LiHe⁴⁺ at a bond length of 0.4 in a spheroidal cavity and in an electric field: a moment bootstrap for the energy, and which identities to add

An electron moves around two fixed nuclei on the z axis: A, of charge 3, at z = −0.2, and B, of charge 2, at z = 0.2. Its distances are a from A and b from B. An electric field of 8 is parallel to z. A hard wall confines it to a + b ≤ 1.6. E is the ground-state energy. In atomic units, without the constant Coulomb energy between A and B,
  H = −∇²/2 + V, with V = −3/a − 2/b + 8z.
A large variational calculation gives E ≈ −8.6561 (computed). The task is to prove a lower bound without a basis set.

Use the prolate spheroidal coordinates λ = 5(a + b)/2 and μ = 5(a − b)/2, and let p = λ² − μ², so that 1 ≤ λ ≤ 4, −1 ≤ μ ≤ 1 and V = −25λ/p + 5μ/p + 8λμ/5. The lowest state is unique and has no nodes, so it is a function of λ and μ. With Δ = ∇²,
  |∇λ|² = 25(λ² − 1)/p, |∇μ|² = 25(1 − μ²)/p, ∇λ·∇μ = 0, Δλ = 50λ/p, Δμ = −50μ/p.

Let ψ be the lowest state, ⟨X⟩ the mean of X with weight |ψ|², and g = ∇ ln ψ. For any function f, ⟨f(H − E)⟩ = 0, which after integrating by parts reads
  ⟨f|g|²/2 + f(V − E) − Δf/4⟩ = 0.
For any vector field Y, integrating by parts gives
  ⟨Y·g + div Y/2⟩ = 0,
where div(h∇v) = ∇h·∇v + hΔv. Here Y and ∇f must stay bounded near the charges, have no jumps, and grow at most like a power, so that no boundary term is left. The bootstrap keeps a few of these identities, forgets that they come from a wave function, and allows any probability distribution of the configuration and of g that satisfies them. The bound is the lowest energy of any allowed distribution. An identity that this distribution already satisfies can't improve it alone. One that it violates may not either, if other distributions tie with it. To prove a bound, add the identities with multipliers, so that f and Y become sums. Completing the square in g gives
  ⟨f(V − E) − Δf/4 + div Y/2 − |Y|²/(2f)⟩ ≤ 0, provided that f ≥ 0.
So if the function in these brackets is nowhere negative with E₀ in place of E, then (E − E₀)⟨f⟩ ≥ 0, and E ≥ E₀. “Proved” means that this was verified rigorously for all configurations by Bernstein subdivision. Proved bounds are rounded down, and the gaps and their percentages come from the bounds and E as printed. Limits are for ε → 0⁺, and a vanishing probability can still add to a mean that is large there. The distributions are rounded, so they meet even the kept identities only to within about 3% of their terms.

Each round scans a list of 28 simple identities for single additions, taking each f with its matching Y. It also looks for groups, by adding all the identities up to some degree and, if they gain, dropping the least useful in turn. It sets aside additions that gain too little, are numerically doubtful, or would bring more than 6 new identities or 17 in all. Of the rest it keeps the one with the largest estimate of ln(old gap/new gap)/(n + 1), even if another has a better bound. Here n is the number of identities added, and the gap is to the computed E. Any other additions shown are picked afterwards, and only if their bounds are worse and don't nearly tie. The tests on the distributions also come afterwards, and play no part in the choice.

Start with (1) and (2):
  (1) f = 1: ⟨|g|²⟩/2 − 25⟨λ/p⟩ + 5⟨μ/p⟩ + 8⟨λμ⟩/5 − E = 0.
  (2) Y = ∇λ: ⟨∇λ·g⟩ + 25⟨λ/p⟩ = 0.
With f = 1 and Y = 1.2∇λ, E ≥ −23.4 is proved, which leaves a gap of 15 to the computed E.
The allowed distribution with the lowest energy is about this one (computed), which no wave function has:
  probability 1 at λ = 4, μ = −1 (at the wall, on the axis, 0.60 from A), with g = −1.2∇λ
  probability 1.9ε at λ = 1, μ = ε − 1 (at A), with g = −1.2∇λ

Round 1. Some of the candidate identities, tested on this distribution with E = −23.4:
  (3) Y = μ∇λ: ⟨μ∇λ·g⟩ + 25⟨λμ/p⟩ = 0.
    Here the left side is 30.0 − 30.4 ≈ −0.4.
  (4) f = λ: ⟨λ|g|²⟩/2 − 25⟨λ/p⟩/2 − 25⟨λ²/p⟩ + 5⟨λμ/p⟩ + 8⟨λ²μ⟩/5 − E⟨λ⟩ = 0.
    Here the left side is 72.0 − 15.2 − 50.4 − 6.1 − 25.6 + 93.6 ≈ 68.3.
  (5) Y = λ∇λ: ⟨λ∇λ·g⟩ + 75⟨λ²/p⟩/2 − 25⟨1/p⟩/2 = 0.
    Here the left side is −120 + 76 − 13 ≈ −57.
  (6) Y = λμ∇μ: ⟨λμ∇μ·g⟩ + 25⟨λ/p⟩/2 − 75⟨λμ²/p⟩/2 = 0.
    Here the left side is 0 + 15.2 − 45.6 ≈ −30.4.
Adding identities to those kept so far would give (computed):
  (3): no gain (meaning under about 1% of what is left to gain)
  (4) and (5): E ≥ −19.5
  (6): E ≥ −13.8
Keep (6). With f = 1 and Y = 0.8∇λ − 0.5λμ∇μ, E ≥ −13.9 is proved, which leaves a gap of 5.2.
The allowed distribution with the lowest energy is about this one (computed), which no wave function has:
  probability 0.77 at λ = 4, μ = −0.76 (at the wall, 0.65 from A), with g = −0.8∇λ − 1.52∇μ
  probability 0.23 at λ = 1, μ = −0.66 (between A and B, 0.068 from A), with g = −0.8∇λ − 0.33∇μ

Round 2. Some of the candidate identities, tested on this distribution with E = −13.9:
  (7) Y = ∇μ: ⟨∇μ·g⟩ − 25⟨μ/p⟩ = 0.
    Here the left side is −2.70 + 7.67 ≈ 4.97.
  (3) as above.
    Here the left side is 11.4 − 10.5 ≈ 0.9.
  (4) as above.
    Here the left side is 26.7 − 7.6 − 30.2 − 2.1 − 15.2 + 46.0 ≈ 17.6.
  (5) as above.
    Here the left side is −59.9 + 45.2 − 5.7 ≈ −20.4.
Adding identities to those kept so far would give (computed):
  (3) and (7): E ≥ −11.4
  (3): no gain
  (7): E ≥ −12.7
  (4) and (5): E ≥ −12.9
  (5): E ≥ −12.9
Keep (3) and (7). With f = 1 and Y = (0.862 + 0.34μ)∇λ + (0.56 − 0.2λμ)∇μ, E ≥ −11.5 is proved, which leaves a gap of 2.8.
One more round was tried, but did not end in a better proved bound.

With 5 identities, the gap is 19% of the first one.